Onsager's bound for 68 ions in a round harmonic trap

68 classical point ions move in three dimensions: 50 of kind A (charge q = 1, stiffness s = 1), 12 of kind B (charge q = 1, stiffness s = 3), 4 of kind C (charge q = 1, stiffness s = 4) and 2 of kind D (charge q = 1, stiffness s = 6). A pair at distance r has the energy qq′/r, and the trap gives each particle qsρ²/2, where ρ is its distance from the centre. Enclose the lowest energy E₀.

Bounds are rounded outwards (lower ones down, upper ones up). Percentage gaps come from the printed bounds.

Onsager's idea is to smear each charge over a ball of radius a. By Newton's theorem that can only lower the repulsions, and it adds the self-energy 3q²/(5a). The result is a charged fluid, whose energy is convex in its density, so it can't lie below the fluid's equilibrium.

The fluid. A layer that encloses the charge y balances at ρ³ = y/s, and adds (3/2)(sy²)^(1/3) per unit charge, whose integral is 0.9(sy⁵)^(1/3). Stiffer kinds lie inside, with empty gaps between them.
kind | y | ρ | energy
D | 0 to 2 | 0 to 0.693 | 5.192
C | 2 to 6 | 0.794 to 1.145 | 23.768
B | 6 to 18 | 1.26 to 1.817 | 134.758
A | 18 to 68 | 2.621 to 4.082 | 908.320
The total is 1072.038.

Smearing also raises a particle's trap energy by (3/10)qsa². The two costs are least at a³ = q/s, when the ball has the fluid's density, and then total 0.9q²/a. The table uses the unrounded a.
kind | a | cost each | cost in all
A | 1 | 0.9 | 45.000
B | 0.6934 | 1.29802 | 15.576
C | 0.63 | 1.42866 | 5.715
D | 0.5503 | 1.63541 | 3.271
Subtracting 69.562 gives E₀ ≥ 1002.47.

The best of 300 numerical descents gives 1002.47 ≤ E₀ ≤ 1005.23. Its particles lie at these ρ:
kind | fluid | crystal | 2a | median distance to the nearest particle of any kind
A | 2.62–4.08 | 50 at 3.37–3.41 | 2.00 | 1.70
B | 1.26–1.82 | 12 at 1.42–1.46 | 1.39 | 1.14
C | 0.79–1.14 | 4 at 1.04 | 1.26 | 1.05
D | 0.00–0.69 | 2 at 0.39–0.40 | 1.10 | 0.80

Overlapping balls account for 3.1% of the gap (uncertified, from unrounded values): 132 AA pairs within 2.00, the closest at 1.68 (1.7%); 16 BB pairs within 1.39, the closest at 1.28 (under 0.1%); 20 BC pairs within 1.32, the closest at 1.09 (0.7%); 8 BD pairs within 1.24, the closest at 1.14 (under 0.1%); 8 CD pairs within 1.18, the closest at 1.05 (0.1%) and 1 DD pair within 1.10, the closest at 0.80 (0.6%). The rest is the smeared crystal's energy above the fluid's. Relative to the correlation energy, 66.81, by which the crystal undercuts the 1072.038 of the fluid, the gap is 4.1%. Other shapes, each at its best size, do no better:
smearing | lower bound | gap
hollow spheres | 999.00 | 9.3%
Gaussian clouds | 1000.11 | 7.7%
balls of one radius, 0.842 | 999.33 | 8.8%

By the virial theorem the trap holds a third of E₀, so in any ground state its energy is between 334.15 and 335.08.